Bose–Hubbard model on the kagome lattice at fixed chemical potential: moment bootstrap

Each site of the infinite kagome lattice (corner-sharing triangles) holds any number of bosons, n = b†b. A site has 4 neighbours.
H = −Σ_⟨ij⟩ (b_i†b_j + h.c.) + 10 Σ n_i(n_i − 1) − 28 Σ n_i.
Bound e, the lowest energy per site over all particle numbers.

Bounds and proved ranges are rounded outwards (lower ends down, upper ends up). Gaps come from the rounded bounds.

For a first lower bound, dropping (b_i − b_j)†(b_i − b_j) ≥ 0 from every bond leaves 10n(n − 1) − 32n on each site. For n = 0, 1, 2, … this convex function starts 0, −32, −44, −36, −8, so e ≥ −44.

Trial states give the upper bounds −37.44 from a mean-field product with ⟨n⟩ = 2.01 and |⟨b⟩| = 1.06; −37.59 from a product of clusters of 3 sites.

The bootstrap works with the moments of a large periodic lattice's ground state, which stays a ground state when averaged over the space group, complex conjugation and the global phase. Let 1 be a neighbour of site 0, and average over the choices. Then
e = −28⟨n⟩ + 10⟨b†²b²⟩ − 4⟨b₀†b₁⟩.
Minimizing this under constraints that the ground state obeys gives a lower bound. For any operators O, the matrix ⟨O†O′⟩ is positive (positivity), and ⟨[H, O]⟩ = 0 (stationarity). As no O can lower the energy, the matrix G(O, O′) = ½⟨O†[H, O′] + O′†[H, O]⟩ is positive too (stability). For example,
G(b, b) = 28⟨n⟩ − 20⟨b†²b²⟩ + 4⟨b₀†b₁⟩
G(b†, b†) = −28 + 12⟨n⟩ + 20⟨b†²b²⟩ − 4⟨b₀†b₁⟩
G(n, n) = 4⟨b₀†b₁⟩
G(b², b²) = 36⟨b†²b²⟩ − 40⟨b†³b³⟩ + 8⟨b₀†²b₀b₁⟩
G(b†b², b†b²) = 8⟨b†²b²⟩ − 32⟨b†³b³⟩ − 20⟨b†⁴b⁴⟩ + 8⟨b₀†²b₀b₁⟩ + 4⟨b₀†³b₀²b₁⟩
G(b†², b†²) = −72 + 96⟨n⟩ + 204⟨b†²b²⟩ + 40⟨b†³b³⟩ − 16⟨b₀†b₁⟩ − 8⟨b₀†²b₀b₁⟩
G(b, b†b²) = 8⟨b†²b²⟩ − 20⟨b†³b³⟩ + 4⟨b₀†²b₀b₁⟩

The first rung is positivity for the operators 1, b₀², b₀³, and b, b† and n on site 0 and its 4 neighbours. Later rungs add stationarity and stability, which grow with the moments in use, and these groups of operators with their adjoints (not counting any that the first rung has):
hops (8 operators): b_i†b_j, n_j on bonds at site 0
far (44 operators): b within three steps
two-step (28 operators): b_i†b_k for two-step paths that contain site 0, other than the hops
cubics (42 operators): b_i, n_i b_i, n_i b_j, b_i†b_j² on the hops' bonds
pairs (17 operators): b_i², b_i b_j there
quartics (25 operators): b_i†²b_i², b_i†²b_i b_j, n_i n_j there
integers: ⟨O†(n₀ − m)(n₀ − m − 1)O′⟩ is positive, for m = 0…3 and O of degree 2 or less
Each dual certificate is checked in interval arithmetic. Its residual is controlled by a priori bounds ⟨b†ᵏbᵏ⟩ ≤ 2.6, 4.2, 4.9, 3.6, … for k = 1, 2, …, which follow from G(bᵏ, bᵏ) ≥ 0.

Each row keeps the earlier constraints. Where there was a choice, the first column shows the gap that each candidate would leave, and the best was taken. Gaps to −37.59 are relative to the size of the best trial state's hopping energy, which is 4.55.
gap if added | added | moments | largest matrix | e ≥ | gap | seconds (other candidates excluded)
– | first rung | 9 | 6 | −44.11 | 143% | 0.03
– | stationarity and stability | 15 | 6 | −44.11 | 143% | 0.03
hops 31%, far 143%, two-step 52%, cubics 56%, pairs 143%, quartics 74%, integers 141% | hops | 58 | 14 | −38.99 | 31% | 0.05
far 31%, two-step 26%, cubics 26%, pairs 27%, quartics 21%, integers 31% | quartics | 154 | 39 | −38.56 | 21% | 0.1
far 21%, two-step 18%, cubics 20%, pairs 21%, integers 21% | two-step | 368 | 67 | −38.40 | 18% | 0.5
far 18%, cubics 15%, pairs 18%, integers 18% | cubics | 509 | 67 | −38.28 | 15% | 0.9
far 13%, pairs 15%, integers 15% | far | 848 | 67 | −38.18 | 13% | 3
pairs 13%, integers 13% | integers | 861 | 67 | −38.17 | 13% | 5
– | pairs | 861 | 67 | −38.17 | 13% | 5
The last rung has 104 stationarity equations. Its gap is 29% without stability, 26%* without quartics, 18% without cubics, 16% without hops, 16% without two-step, 15% without far and still 13% without any one of stationarity, integers or pairs. An asterisk means that the solver stalled short of the optimum, and the entry is the best that was certified with those constraints or some of them.

Some optimal moments of the first and last rungs follow. They are uncertified, and quantities at an optimum use their unrounded values. Extremizing a moment on the last rung, with the energy held below the best trial state's, proves a range for it. A dash marks a first-rung moment that isn't in e, or a range that wasn't calculated.
moment | first rung | last rung | proved range
⟨n⟩ | 2.10 | 2.01 | 1.85 to 2.14
⟨b†²b²⟩ | 2.31 | 2.27 | 1.85 to 2.69
⟨b₀†b₁⟩ | 2.10 | 1.18 | 0.71 to 1.46
⟨n₀n₁⟩ | – | 3.975 | –
⟨b†³b³⟩ | – | 0.804 | –
At the last optimum, G(b, b†b²)² ≤ G(b, b) G(b†b², b†b²) reads 9.55² ≤ 15.4 × 10.5. The bounds leave open whether the density is exactly 2. In all, −38.17 ≤ e ≤ −37.59. Fitted to the last rung's moments, the operator A ≈ b₀ − 1.3n₀b₀ − 0.012 Σ_j b_j + 0.051n₀ Σ_j b_j + 0.1 Σ_j n_j b_j has ⟨A†A⟩ = 0.12 before rounding, against 2.0 for its first term alone, so its square is a nearly tight constraint.

With stationarity, stability, hops, quartics and two-step added, at other chemical potentials:
coefficient of Σ n | e ≥ | trial state's e | ⟨n⟩
−18 | −20.52 | −19.96 | 1.22 to 1.72
−23 | −28.94 | −28.10 | 1.50 to 1.98
−33 | −49.08 | −48.18 | 2.00 to 2.47
−38 | −61.03 | −60.01 | 2.25 to 2.73